Beyond T2 with three-electron density matrices: cyclic C₂H₅B with C1–C2 at 1.8 Å, (6e, 7o)

The model geometry is C2v, with these bond lengths in Å: C1–C2 1.54; each B–C 1.54; C1–H1, C1–H2, C2–H3, C2–H4 1.09; B–H5 1.19. Angle: H1–C1–C2 118°. Dihedrals: B–C1–C2–H3 −110°, H5–B–C1–C2 180°. From there C1–C2 is set to 1.8 Å, with the other exactly given coordinates fixed. H is the Coulomb Hamiltonian of 6 electrons in the 7 natural orbitals of a ¹A₁ CASSCF/cc-pVDZ solution, with 8 inner orbitals (4 a₁, 1 a₂, 1 b₁, 2 b₂) kept full. This finite model is defined by its integrals in double precision, and its lower bounds say nothing about the continuum.

Orbitals (C2v labels; main atomic weights; outer means beyond the valence shells):
1 (a₁): σ(B–C); C 2p 50%, B 2p 20%, B 2s 18%
2 (b₂): σ(B–C); B 2p 44%, C 2p 44%
3 (a₁): σ(C1–C2); C 2p 92%
4 (b₂): σ*(C1–C2); C 2p 84%, C 2s 10%
5 (b₂): σ*(C–C, B–C); B 2p 47%, C 2p 29%
6 (a₁): σ*(B–C); B 2s 44%, C 2p 19%, C 2s 16%
7 (b₁): partly outer

The determinant Φ with occupations |2220000⟩ lies at −103.2492 hartree. E is H's lowest singlet eigenvalue, in millihartree (mEh) from there, and −E will be called the correlation energy. How much of the gap that the two-electron conditions leave do the four three-electron conditions close, and which of them matter?

Energy bounds are rounded outwards (lower ones down, upper ones up). The gaps and percentages that follow come from the printed numbers, except the last sentence's shares, which are rounded to add up to 100%.

⟨H⟩ is linear in the one- and two-electron density matrices (the moments), so its minimum under conditions that every state obeys is a lower bound, here certified in interval arithmetic. The minimizing moments are called the optimum. With annihilators a, occupations n = a†a and their total N, ⟨B†B⟩ ≥ 0 for any linear combination B of monomials aa (D), a†a† (Q) or a†a (G). For aaa (T1) or a†aa (T2), the three-electron terms cancel in ⟨B†B + BB†⟩ ≥ 0. The moments are spin-invariant, and obey the sum rules ⟨X(N − 6)⟩ = ⟨XS_z⟩ = 0 for X = 1 or a†a.

Full CI (149 ¹A₁ functions) gives a state Ψ with the leading weights |2220000⟩ 0.954, |2202000⟩ 0.021, |1120110⟩ 0.0053, |2020200⟩ 0.0041, |2111010⟩ 0.0040, |1211100⟩ 0.0038. Ψ proves E ≤ −66.9462 and is numerically exact, so a lower bound's gap to that is its own slack. With two-electron moments alone:
conditions | E ≥ | gap | gap over −E | seconds
DQG | −73.49 | 6.5438 | 9.8% | 0.1
DQG+T1 | −69.55 | 2.6038 | 3.9% | 0.2
DQG+T1+T2 | −67.150 | 0.2038 | 0.30% | 0.9

T1 and T2 each ask only that a sum of two squares be positive. With three-electron moments as further unknowns, each square can be held positive alone: ⟨B†B⟩ ≥ 0 for B of type aaa (D3) and a†a†a† (Q3), which add up to T1, and a†aa (E3) and a†a†a (F3), which add up to T2. The sum rules, now also with X = a†a†aa, tie the 20 electron triples to the 15 pairs. The unknowns grow from 239 to 2,239, and the new conditions are matrices of these sizes, by spatial symmetry.
operators | a₁ | a₂ | b₁ | b₂
D3, Q3, spin 1/2 | 38 | 18 | 18 | 38
D3, Q3, spin 3/2 | 10 | 9 | 6 | 10
E3, F3, spin 1/2 | 117 | 54 | 55 | 117
E3, F3, spin 3/2 | 48 | 27 | 24 | 48

Each line below adds some of them to DQG+T1+T2. An eigenvalue is the least value of a condition's mean square over B with coefficients of norm 1, and the last column has those below −10⁻⁵ of the conditions left out, at the optimum found. That optimum is uncertified. Its three-electron moments do not enter ⟨H⟩ and need not be unique, so one violated inequality can sometimes be mended at no cost, even where the whole condition cannot.
added | E ≥ | gap over −E | share of the DQG+T1+T2 gap closed | seconds | eigenvalues
D3 and Q3 | −67.149 | 0.30% | 0.5% | 9.8 | E3 −0.0018, F3 −0.0019
E3 | −66.9861 | 0.060% | 80% | 12 | Q3 −0.00020, F3 −0.00029
F3 | −67.0258 | 0.12% | 61% | 12 | D3 −0.00052, E3 −0.00074
E3 and F3 | −66.9573 | 0.017% | 95% | 15 | –
all four | −66.9565 | 0.015% | 95% | 16 | –

With D3 and Q3, the optimum violates F3, for example on orbitals 4 [σ*(C1–C2)] and 7 [partly outer]. For B = a†₄↑a†₇↑a₇↓, B†B = (1−n₄↑)(1−n₇↑)n₇↓ = n₇↓ − n₄↑n₇↓ − n₇↑n₇↓ + n₄↑n₇↑n₇↓ has the rounded mean 0.00000 in Ψ, but −0.00006 in that optimum. T2 lets this pass, because the optimum's ⟨BB†⟩ is just large enough to make up for it. Imposing this inequality alone gains next to nothing.

With F3, the optimum violates E3, for example on orbitals 4 [σ*(C1–C2)], 5 [σ*(C–C, B–C)] and 7 [partly outer]. Take B₁ = a†₅↓a₇↑a₄↓ and B₂ = a†₄↑a₇↑a₅↑.
rounded mean of | Ψ | optimum
B₁†B₁ = n₄↓(1−n₅↓)n₇↑ = n₄↓n₇↑ − n₄↓n₅↓n₇↑ | 0.00006 | 0.00004
B₂†B₂ = (1−n₄↑)n₅↑n₇↑ | 0.00001 | 0.00000
B₁†B₂ = n₇↑a†₄↑a†₄↓a₅↓a₅↑ | 0.00000 | −0.00017
In the last column B₂ has a mean square of about zero, which by Cauchy–Schwarz leaves no room for such a cross term. For B = B₁ + B₂, ⟨B†B⟩ = 0.00004 + 0.00000 − 2×0.00017 = −0.00030, against 0.00007 in Ψ. T2 lets this pass, because the optimum's ⟨BB†⟩ is about 0.040, which makes up for it. Imposing this 2×2 block alone gives E ≥ −67.0256, closing 0.3% of the gap of that rung.

The optima can be compared with Ψ. In this selection, n with no arrow counts both spins, and S is an orbital's spin.
rounded mean of | Ψ | all four | DQG+T1+T2 | DQG
n₁ | 1.982 | 1.982 | 1.981 | 1.979
n₂ | 1.977 | 1.977 | 1.977 | 1.973
n₃ | 1.947 | 1.947 | 1.947 | 1.939
n₄ | 0.053 | 0.053 | 0.053 | 0.057
n₅ | 0.021 | 0.021 | 0.021 | 0.024
n₆ | 0.016 | 0.016 | 0.016 | 0.018
n₇ | 0.004 | 0.004 | 0.004 | 0.009
a†₄↑a†₄↓a₃↓a₃↑ | −0.145 | −0.145 | −0.145 | −0.152
a†₅↑a†₅↓a₂↓a₂↑ | −0.064 | −0.064 | −0.065 | −0.083
a†₇↑a†₇↓a₁↓a₁↑ | −0.042 | −0.042 | −0.043 | −0.063
S₃·S₄ | −0.005 | −0.005 | −0.005 | −0.004
S₅·S₆ | −0.004 | −0.004 | −0.004 | −0.003

So −66.9565 ≤ E ≤ −66.9462. The three-electron conditions divide the gap by about 0.2038/0.0103 = 20, for 18 times the run time. What is left is the sum of the certificate's squares in Ψ. In the one found, before rounding, F3 holds 48%, E3 holds 48% and D3 holds 4%.